Ising model on the stretched diamond lattice, with J₁, J₂, W and h

The infinite stretched diamond lattice has sites (0,0,0), (1,1,1), repeated with periods (2,2,0), (2,−2,0) and (2,0,2), with metric R² = x² + y² + 3z². Each site has a spin σ = ±1, and H = Σ J σᵢσⱼ + Σ W σᵢσⱼσₖ − Σ h σᵢ, counting each pair once, with couplings labelled by symmetry class. W acts on every image of the triangle (0,0,0), (1,1,1), (2,0,2) (4 per site).

class | R² | example | pairs per site
1 | 5 | (0,0,0) to (1,1,1) | 2
2 | 8 | (0,0,0) to (2,2,0) | 2

Bound the ground-state energy per site, E₀, for (J₁, J₂, W, h) = (3, 2, −1, 4), (−5, 4, 1, 7) and (6, 2, 1, 5).

With spatial averages M = ⟨σ⟩, C = ⟨σᵢσⱼ⟩ and T = ⟨σᵢσⱼσₖ⟩, the energy per site is E = 2J₁C₁ + 2J₂C₂ + 4WT − hM. An inequality that holds in every state of a small cluster can be averaged over all the cluster's symmetry images. That makes it a linear constraint on these moments in any configuration, periodic or not. Below, a, b, c, … are the values on a cluster's sites, in order, and brackets give the classes of their pairs. Each step adds a constraint that the last optimum violates, and minimizes E again. The steps were picked from a wider search, with the final certificate known.

For (3, 2, −1, 4), E = −4M + 6C₁ + 4C₂ − 4T. Term by term, E ≥ −18 at the moments (M, C₁, C₂, T) = (1, −1, −1, 1).
On the pair a (0,0,0), b (2,2,0) [in class 2], L₁ = ⟨(1−a)(1−b)⟩ = 1 − 2M + C₂ ≥ 0. It was −2 at the last optimum; now linear programming gives E ≥ −14 at (0, −1, −1, 1).
On the triangle a (0,0,0), b (2,2,0), c (1,1,1) [ac, bc in class 1; ab in 2], ⟨(a+b+c)²⟩ = 3 + 4C₁ + 2C₂ ≥ 1, as the sum is odd, so L₂ = 1 + 2C₁ + C₂ ≥ 0. It was −2; now E ≥ −10 at (1, −1, 1, 1).
On (0,0,0), (1,1,1) [in class 1], L₃ = ⟨(1−a)(1−b)⟩ = 1 − 2M + C₁ ≥ 0. It was −2; now E ≥ −26/3 at (1/3, −1/3, −1/3, 1).
On (0,0,0), (1,1,1), (2,0,2), add these lines, whose means follow the arrows:
  −(a + c) → −2M
  ab + bc → 2C₁
  −2abc → −2T
Over 2³ states the least sum is −2, so L₄ = 1 − M + C₁ − T ≥ 0. It was −2/3; now E ≥ −8 at (0, 0, −1, 1).
On the tetrahedron a (0,0,0), b (2,2,0), c (1,1,1), d (2,0,2), add:
  ab → C₂
  −(acd + bcd) → −2T
Over 2⁴ states the least sum is −1, so L₅ = 1 + C₂ − 2T ≥ 0. It was −2; now E ≥ −6 at (1/3, −1/3, −1/3, 1/3).
On the sites of L₅, add:
  −(a + b + c + d) → −4M
  ac + bc + cd → 3C₁
  ab → C₂
  −(acd + bcd) → −2T
Over 2⁴ states the least sum is −2, so L₆ = 2 − 4M + 3C₁ + C₂ − 2T ≥ 0. It was −4/3; now E ≥ −34/7 at (1/7, −1/7, −5/7, 1/7).
On a (0,0,0), b (2,2,0), c (1,1,1), d (2,0,2), e (0,2,2), add:
  −(a + b + d + e) → −4M
  ac + bc + cd + ce → 4C₁
  2(ab + de) → 4C₂
  −2(acd + ace + bcd + bce) → −8T
Over 2⁵ states the least sum is −4, so L₇ = 1 − M + C₁ + C₂ − 2T ≥ 0. It was −2/7; now E ≥ −22/5 at (1/5, −1/5, −3/5, 0).
The certificate is E + 22/5 = (2/5)L₁ + (8/5)L₂ + (2/5)L₆ + (8/5)L₇, in which no term is negative. From above, a search of periodic cells suggests σ = −1 only where 2x + z ≡ 0, 2 mod 5 (10-site cell). Per cell 12 of 20 and 16 of 20 pairs are antiparallel, which matches the optimum, so E₀ = −22/5.
Relative to the ordering energy (a uniformly random configuration’s energy minus this one’s), 22/5, the gap went 309%, 218%, 127%, 97%, 82%, 36%, 10%, 0, and dropping one constraint reopens it to 6.1% (L₁), 67% (L₂), 6.1% (L₆) or 10% (L₇). For general couplings the multipliers are (6J₂ + 5W + h − 3J₁)/5 on L₁, (3J₁ + 4J₂ + 5W − h)/5 on L₂, (2J₁ − 4J₂ + h)/5 on L₆ and (4J₂ − 2J₁ − 10W − h)/5 on L₇. Varying J₂ alone, the proof holds for 5/3 ≤ J₂ ≤ 5/2. Above 5/2 the structure is beaten by σ = −1 only where y ≡ 0, 1 mod 4 (4-site cell), with moments (0, 0, −1, 0).

For (−5, 4, 1, 7), E = −7M − 10C₁ + 8C₂ + 4T. With L₁ to L₇, E ≥ −22 at (0, 1, −1, −1).
On the sites of L₂, (a+b−c)² ≥ 1 gives L₈ = 1 − 2C₁ + C₂ ≥ 0. It was −2; now E ≥ −13 at (1, 1, 1, −1).
On the sites of L₄, add:
  −(a + c) → −2M
  −(ab + bc) → −2C₁
  2abc → 2T
Over 2³ states the least sum is −2, so L₉ = 1 − M − C₁ + T ≥ 0. It was −2; now E ≥ −12 at (0, 0, −1, −1).
On the sites of L₅, add:
  ab → C₂
  acd + bcd → 2T
Over 2⁴ states the least sum is −1, so L₁₀ = 1 + C₂ + 2T ≥ 0. It was −2; now E ≥ −29/3 at (1/3, 1/3, −1/3, −1/3).
On the sites of L₅, add:
  c − (a + b + d) → −2M
  −(ac + bc + cd) → −3C₁
  ab → C₂
  acd + bcd → 2T
Over 2⁴ states the least sum is −2, so L₁₁ = 2 − 2M − 3C₁ + C₂ + 2T ≥ 0. It was −2/3; now E ≥ −9 at (1/5, 1/5, −3/5, −1/5).
On the sites of L₇, add:
  −(a + b + d + e) → −4M
  −(ac + bc + cd + ce) → −4C₁
  2(ab + de) → 4C₂
  2(acd + ace + bcd + bce) → 8T
Over 2⁵ states the least sum is −4, so L₁₂ = 1 − M − C₁ + C₂ + 2T ≥ 0. It was −2/5; now E ≥ −25/3 at (1/3, 1/3, −1/3, 0).
The certificate is E + 25/3 = (7/3)L₁ + (11/3)L₈ + (1/3)L₁₁ + (5/3)L₁₂. Take σ = −1 only where x − z ≡ 0 mod 3 (6-site cell). Per cell 4 of 12 and 8 of 12 pairs are antiparallel, which matches the optimum, so E₀ = −25/3.
Relative to the ordering energy, 25/3, the gap went 164%, 56%, 44%, 16%, 8.0%, 0, and dropping one constraint reopens it to 14% (L₁), 32% (L₈), 2.0% (L₁₁) or 8.0% (L₁₂). The simpler choice of σ = −1 only where y ≡ 0, 1 mod 4 (4-site cell) has moments (0, 0, −1, 0), so the certificate's nonzero term is L₁₁ = 1, and it lies (1/3)·1 = 1/3 above the lower bound.

For (6, 2, 1, 5), E = −5M + 12C₁ + 4C₂ + 4T. With L₁ to L₁₂, E ≥ −12 at (0, −1, 1, −1).
On the sites of L₄, add:
  a + c → 2M
  ab + bc → 2C₁
  2abc → 2T
Over 2³ states the least sum is −2, so L₁₃ = 1 + M + C₁ + T ≥ 0. It was −1; now E ≥ −49/5 at (1/5, −3/5, 1/5, −3/5).
On the sites of L₇, add:
  a + b + d + e → 4M
  ac + bc + cd + ce → 4C₁
  2(ab + de) → 4C₂
  2(acd + ace + bcd + bce) → 8T
Over 2⁵ states the least sum is −4, so L₁₄ = 1 + M + C₁ + C₂ + 2T ≥ 0. It was −2/5; now E ≥ −65/7 at (1/7, −5/7, 3/7, −3/7).
On a cluster of 17 sites, optimized weights (not listed), checked on all 2¹⁷ states, give L₁₅ = 17 + M + 24C₁ + 10C₂ + 12T ≥ 0. It was −6/7; now E ≥ −9 at (1/5, −3/5, 1/5, −2/5).
The certificate is E + 9 = (2/3)L₂ + (8/3)L₃ + (1/3)L₁₅. Take σ = −1 only at (0,−2,−2), (1,3,−1), (1,7,−1), (−2,−2,0), (0,0,0), (−2,2,0), (1,−3,1), (3,3,1), (1,5,1), (−1,7,1), (3,7,1), (−2,0,2), (2,0,2), (0,2,2), (−1,−3,3), (−1,5,3), (3,5,3), (1,7,3), (0,0,4), (1,5,5), with periods (8,0,0), (4,0,4), (4,12,0) (48-site cell). Per cell 80 of 96 and 32 of 96 pairs are antiparallel, and the moments are (1/6, −2/3, 1/3, −1/3), so −9 ≤ E₀ ≤ −53/6. The gap, (1/3)·(1/2) = 1/6, comes from L₁₅ = 1/2. The search did not close it.
Relative to the ordering energy, 53/6, the gap went 36%, 11%, 5.1%, 1.9%, and dropping one constraint widens it to 3.2% (L₂), 31% (L₃) or 5.1% (L₁₅). The simpler choice of σ = −1 only where y ≡ 0 mod 3 (6-site cell) has moments (1/3, −1/3, −1/3, −1/3), so the certificate's nonzero term is L₁₅ = 2, and it lies (1/3)·2 = 2/3 above the lower bound.

The searches whose results were kept took 3 s.